Three electrons in a box with two barriers, in one dimension

Three electrons (ħ = m = 1) move in the continuum between hard walls at x = ±3, in the potential v(x) = 0.5χ[−1.25, −0.75] + 2χ[0.75, 1.25], where χ is 1 on its interval and 0 elsewhere. They have the softened Coulomb repulsion w(r) = 1/√(r² + 0.0625). E is the lowest doublet, and E′ the lowest quartet.

Bounds, including those on w, one-electron levels and Onsager's cost, are rounded outwards (lower ones down, upper ones up). Tabulated gaps come from the printed numbers.

The lowest one-electron levels are:
orbital | free wavenumber | energy to first order in v | certified at least
1 | (1/6)π | 0.137 + 0.311 | 0.354
2 | (1/3)π | 0.548 + 0.308 | 0.823
3 | (1/2)π | 1.234 + 0.021 | 1.253
4 | (2/3)π | 2.193 + 0.294 | 2.496
Dropping w gives E ≥ 2 × 0.354 + 0.823 = 1.531, and w ≥ w(6) ≥ 0.166 for each of three pairs raises that to 2.029.

Onsager: w is positive definite, so the three electrons with countercharges 0.6, 0.7 and 0.6 at −1.75, −0.25 and 2 have energy ≥ 0, self-terms included. In place of their repulsion, v gains 0.6w(|x + 1.75|) + 0.7w(|x + 0.25|) + 0.6w(|x − 2|), at a cost of ½(3 + 0.6² + 0.7² + 0.6²)w(0) + 0.42w(1.5) + 0.42w(2.25) + 0.36w(3.75) ≤ 8.978. The new levels give E ≥ 2 × 2.504 + 2.811 − 8.978 = −1.159, worse than dropping w.

A preliminary trial state gives E ≤ 3.72. Bazley's inequality w ≥ P[P(w + c)⁻¹P]⁻¹P − c holds for any projection P and shift c > 0. If P keeps the orbital products with energy under the cutoff 3.72 + 3c, all others stay at or above 3.72, and a finite matrix gives the bound. Projected singly, the pairs in the orbitals (1,1,2), even or odd under exchange, would trade means for harmonic means:
pair | number | ⟨w⟩ | 1/⟨1/(w + 0.5)⟩ − 0.5
(1,1) even | 1 | 1.442 | 1.019
(1,2) odd | 1.5 | 0.850 − 0.346 ≈ 0.504 | 0.450
(1,2) even | 0.5 | 0.850 + 0.346 ≈ 1.196 | 0.802
First order is about 1.531 + 1.442 + 1.5 × 0.504 + 0.5 × 1.196 ≈ 4.327. The cutoff 5.22 keeps 20 doublets and gives 3.664. The best trial state's main configurations in the first eight orbitals have these uncertified weights.
orbitals | energy | in that matrix's lowest state | in the best trial state
(1,1,2) | 2 × 0.354 + 0.823 = 1.531 | 0.7273 | 0.6846
(1,1,3) | 2 × 0.354 + 1.253 = 1.961 | 0.0975 | 0.0939
(1,2,3) | 0.354 + 0.823 + 1.253 = 2.430 | 0.0774 | 0.0867
(2,3,3) | 0.823 + 2 × 1.253 = 3.329 | 0.0452 | 0.0630
(2,2,3) | 2 × 0.823 + 1.253 = 2.899 | 0.0195 | 0.0245
(1,1,4) | 2 × 0.354 + 2.496 = 3.204 | 0.0140 | 0.0158
(1,2,4) | 0.354 + 0.823 + 2.496 = 3.673 | 0.0068 | 0.0089
all others | – | 0.0123 | 0.0226

Rayleigh–Ritz gives upper bounds, and gaps are relative to w's effect, 2.18.
c | cutoff | states | lower | upper | gap | time
0.5 | 5.22 | 20 | 3.664 | 3.750 | 3.9% | 40 ms
2 | 9.72 | 67 | 3.703 | 3.720 | 0.78% | 50 ms
5 | 18.72 | 213 | 3.7128 | 3.7166 | 0.17% | 90 ms
10 | 33.72 | 562 | 3.71495 | 3.71578 | 0.038% | 0.25 s
20 | 63.72 | 1549 | 3.71544 | 3.71561 | 0.0078% | 1.9 s
So 3.71544 ≤ E ≤ 3.71561. Even without w, the enclosures of the orbital energies would leave a gap of 8.7×10⁻⁵. The trial state has ⟨Σw⟩ ≈ 1.79 and largest natural occupations 1.735, 1.001, 0.252, 0.010.

The same method encloses the other state.
state | bound without w | main orbitals and weight | lower | upper | minus E
lowest quartet | 2.430 | (1,2,3), 97% | 3.984776 | 3.984845 | [0.269166, 0.269405]

Other repulsions give:
w | E | E′ − E
0.1/√(r² + 0.0625) | [1.80254, 1.80268] | [0.78928, 0.78951]
0.25/√(r² + 0.0625) | [2.17870, 2.17900] | [0.65203, 0.65241]
0.5/√(r² + 0.0625) | [2.74311, 2.74370] | [0.47905, 0.47973]
1.5/√(r² + 0.0625) | [4.56295, 4.56361] | [0.15975, 0.16051]